Four quantum particles joined as a network of 4 bonds: bounds from springs

Four distinguishable particles of mass 1, except that number 1 has mass 10, move in the one-dimensional continuum at zero total momentum. They are bonded along 14, 23, 24, 34, and H = Σpᵢ²/2mᵢ + Σ_bonds v(r), with ħ = 1. Bound the ground-state energy E for v = ln r and v = r.

Bounds are rounded outwards (lower ones down, upper ones up), and the constants in their formulas in the safe direction. Percentages come from the printed numbers.

If the kinetic energy is at least Σap², with each p conjugate to its bond, then E is at least the sum of the lowest levels e(a) of ap² + v. The naive split divides each particle's 1/2m equally among its bonds. Any springs kr²/2 on the bonds give a split that wastes nothing: if their ground state has ⟨r²⟩ = (1/2)D on a bond, then a = kD²/2 and p = Σₗ⟨rₗ·r⟩pₗ/⟨r²⟩ (optimized Hall–Post). In the tables D, a and e are rounded down in turn, and sums count each bond of a row. For k = 1 the normal modes' z = ω² solve (z − 3)(10z² − 41z + 13) = 0, and are 0.346, 3, 3.75, so Σω = ΣD ≈ 4.26.
bonds | naive a | D | a
14 | 1/20 + 1/6 = 13/60 | 0.88686 | 0.39326
23 | 1/4 + 1/4 = 1/2 | 1.15470 | 0.66666
24, 34 | 1/4 + 1/6 = 5/12 | 1.10820 | 0.61405

For v = ln r, scaling gives e(a) ≥ −0.529838 + (ln a)/2. The best springs obey k ∝ 1/D, solved by iteration (0.02 s) and rounded.
bond | naive e | e at k = 1 | tuned k | D | a | e
14 | −1.2946 | −0.9965 | 1 | 0.91055 | 0.41455 | −0.9702
23 | −0.8765 | −0.7326 | 0.64 | 1.42857 | 0.65305 | −0.7429
24 (×2) | −0.9676 | −0.7737 | 0.68 | 1.33514 | 0.60608 | −0.7803
Summing over bonds gives E ≥ −4.1063 (naive), −3.2765 (k = 1) and −3.2737 (tuned k). Parabolas α + 4.83 kr²/2 that touch v lie above it, so envelope theory gives Σα + (1/2)Σω ≤ −4.5408 + 1.8204 × √4.83, and E ≤ −0.5400. A Gaussian with variances sD has ⟨H⟩ ≤ 0.45508/s + 2 ln s − 2.1202, so E ≤ −3.0810 at s = 0.228. Write it as exp(−ρ²/4s). Any function of this hyperradius ρ sees at most −0.60678∇² + 4 ln ρ − 3.5794 in 3 dimensions, the operator that reproduces those terms, so E ≤ −3.1738. A sum of 50 Gaussians reaches −3.2167 (4.3 s).
Thus −3.2737 ≤ E ≤ −3.2167. Relative to ⟨T⟩ = 2, the three splits fall short by 44%, 3.0% and 2.9%, and the envelope misses by 134%. Tuning the springs closes 5% of the gap left at k = 1.

For v = r, scaling gives e(a) ≥ 1.01879 a^(1/3). The best springs obey k ∝ 1/√D, solved by iteration (0.04 s) and rounded.
bond | naive e | e at k = 1 | tuned k | D | a | e
14 | 0.6119 | 0.746410 | 1 | 0.89548 | 0.40094 | 0.751238
23 | 0.8086 | 0.889992 | 0.85 | 1.24756 | 0.66147 | 0.887676
24 (×2) | 0.7609 | 0.865936 | 0.87 | 1.18573 | 0.61159 | 0.864778
Summing over bonds gives E ≥ 2.9423 (naive), 3.368274 (k = 1) and 3.368470 (tuned k). Parabolas α + 1.71 kr²/2 that touch v lie above it, so envelope theory gives Σα + (1/2)Σω ≤ 1.3086 + 2.0096 × √1.71, and E ≤ 3.9365. A Gaussian with variances sD has ⟨H⟩ ≤ 0.50239/s + 3.3839 √s, so E ≤ 3.3864 at s = 0.445. Functions of its hyperradius see at most −0.66986∇² + 2.1206 ρ in 3 dimensions, so E ≤ 3.3768. A sum of 50 Gaussians reaches 3.3736 (5.2 s).
Thus 3.368470 ≤ E ≤ 3.3736. Relative to the best upper bound, the three splits fall short by 13%, 0.16% and 0.15%, and the envelope misses by 17%. Tuning the springs closes 4% of the gap left at k = 1.